The saturation field of a spin-½ Heisenberg strip with one site, two triangles and two squares per cell

Each site n ∈ ℤ has a spin Sₙ of length ½ (ħ = 1), and

H = H₀ − h Sᶻ_total, with H₀ = Σₙ [−Sₙ·Sₙ₊₁ + Sₙ·Sₙ₊₂ − Sₙ·Sₙ₊₄].

Bracket h_sat, the least h at which the polarized state is a ground state.

Bounds and percentage ranges are rounded outwards (lower ends down, upper ends up), but values after ≈ are rounded to the nearest. Excesses come from the printed numbers.

The polarized state has ⟨H₀⟩ = −2 × 1/4 + 1/4 = −0.25 per site. A magnon (one spin lowered by a step) of momentum k costs h + T(k), with T(k) = 1 − cos k + cos 2k − cos 4k.

With u = cos k, h + T = h − 8u⁴ + 10u² − u − 1. This is h at k = 0 and h + 2 at k = π. Over all k, the largest root in h occurs at k ≈ 0.484π. Below it a magnon lowers the energy, so h_sat ≥ h₁ ≈ 1.02505.

For each spin let ν = ½ − Sᶻ and β = S⁺. Then, summing the quadratic form over sites, H = const + β†(h + T)β + V, with

V = Σₙ [−νₙνₙ₊₁ + νₙνₙ₊₂ − νₙνₙ₊₄].

Magnons attract through νₙνₙ₊₁ and νₙνₙ₊₄, so h₁ might not suffice.

N magnons that change H₀ by E prove h_sat ≥ −E/N. On Bloch sums of the magnon pairs S₁S₂, S₁S₄, S₁S₆ and S₁S₈ with momentum π, H₀ changes by [[0, 2, −1, 0], [2, 2, 1, −1], [−1, 1, 2, 1], [0, −1, 1, 2]], with lowest level at most −1.9459, so h_sat ≥ 0.9729, not yet above h₁. Each row below limits the span from the first magnon to the last, in sites, which cramps the larger N.

N | greatest span | states | momentum | mean span | h_sat ≥ | above h₁?
2 | 48 | 48 | π | 5.2 | 1.0904 | yes
3 | 24 | 276 | 0.53π | 11.2 | 1.0432 | yes
4 | 16 | 560 | 0 | 9.6 | 0.9796 | no
5 | 12 | 495 | 0.45π | 9.1 | 0.7481 | no
6 | 12 | 792 | π | 9.8 | 0.6871 | no

The two magnons favour S₁S₂ (34%), S₁S₄ (20%) and S₁S₆ (15%), with the rest spread over other configurations.

From above, H is the sum of the translates of

K = −(1/4) (S₁·S₂ + S₂·S₃ + S₃·S₄ + S₄·S₅) + (1/3) (S₁·S₃ + S₂·S₄ + S₃·S₅) − S₁·S₅ − h[(1/5) (Sᶻ₁ + Sᶻ₂ + Sᶻ₃ + Sᶻ₄ + Sᶻ₅)],

whose polarized state lies below all its states with 1, 2, 3 and 4 magnons beyond h ≈ 1.519, 1.479, 0.986 and 0.380 respectively (no larger number needs more than the highest of these), so h_sat ≤ 1.519. Longer runs of sites, and added terms that cancel between translates, give these upper bounds:

cluster | equal shares | best terms added | excess over 1.0904 | time
S₁…S₅ | 1.519 | 1.351 | 24% | 0.07 s
S₁…S₆ | 1.607 | 1.351 | 24% | 0.09 s
S₁…S₇ | 1.477 | 1.271 | 17% | 0.2 s
S₁…S₈ | 1.409 | 1.271 | 17% | 2 s

So 1.0904 ≤ h_sat ≤ 1.271, which exceeds h₁ by 6.3 to 24.0%. The lower bound comes from the row with N = 2 and greatest span 48, and the upper from the row S₁…S₇, by separate certificates that are not printed.

With coupling g on Sₙ·Sₙ₊₁ + Sₙ·Sₙ₊₄, and 2, 3 and 4 magnons kept within spans of only 32, 16 and 10 sites, which can understate or hide their binding:

g | h₁ | reached at | from 2 to 4 magnons | best upper bound on S₁…S₇
−0.25 | 1.7539 | k ≈ 0.490π | 1.7630 (N = 2) | 1.8151
−0.5 | 1.5104 | k ≈ 0.487π | 1.5369 (N = 2) | 1.6328
−1.5 | 0.5403 | k ≈ 0.483π | 0.6453 (N = 2) | 0.9099
−2 | 0.0557 | k ≈ 0.482π | 0.2019 (N = 2) | 0.5496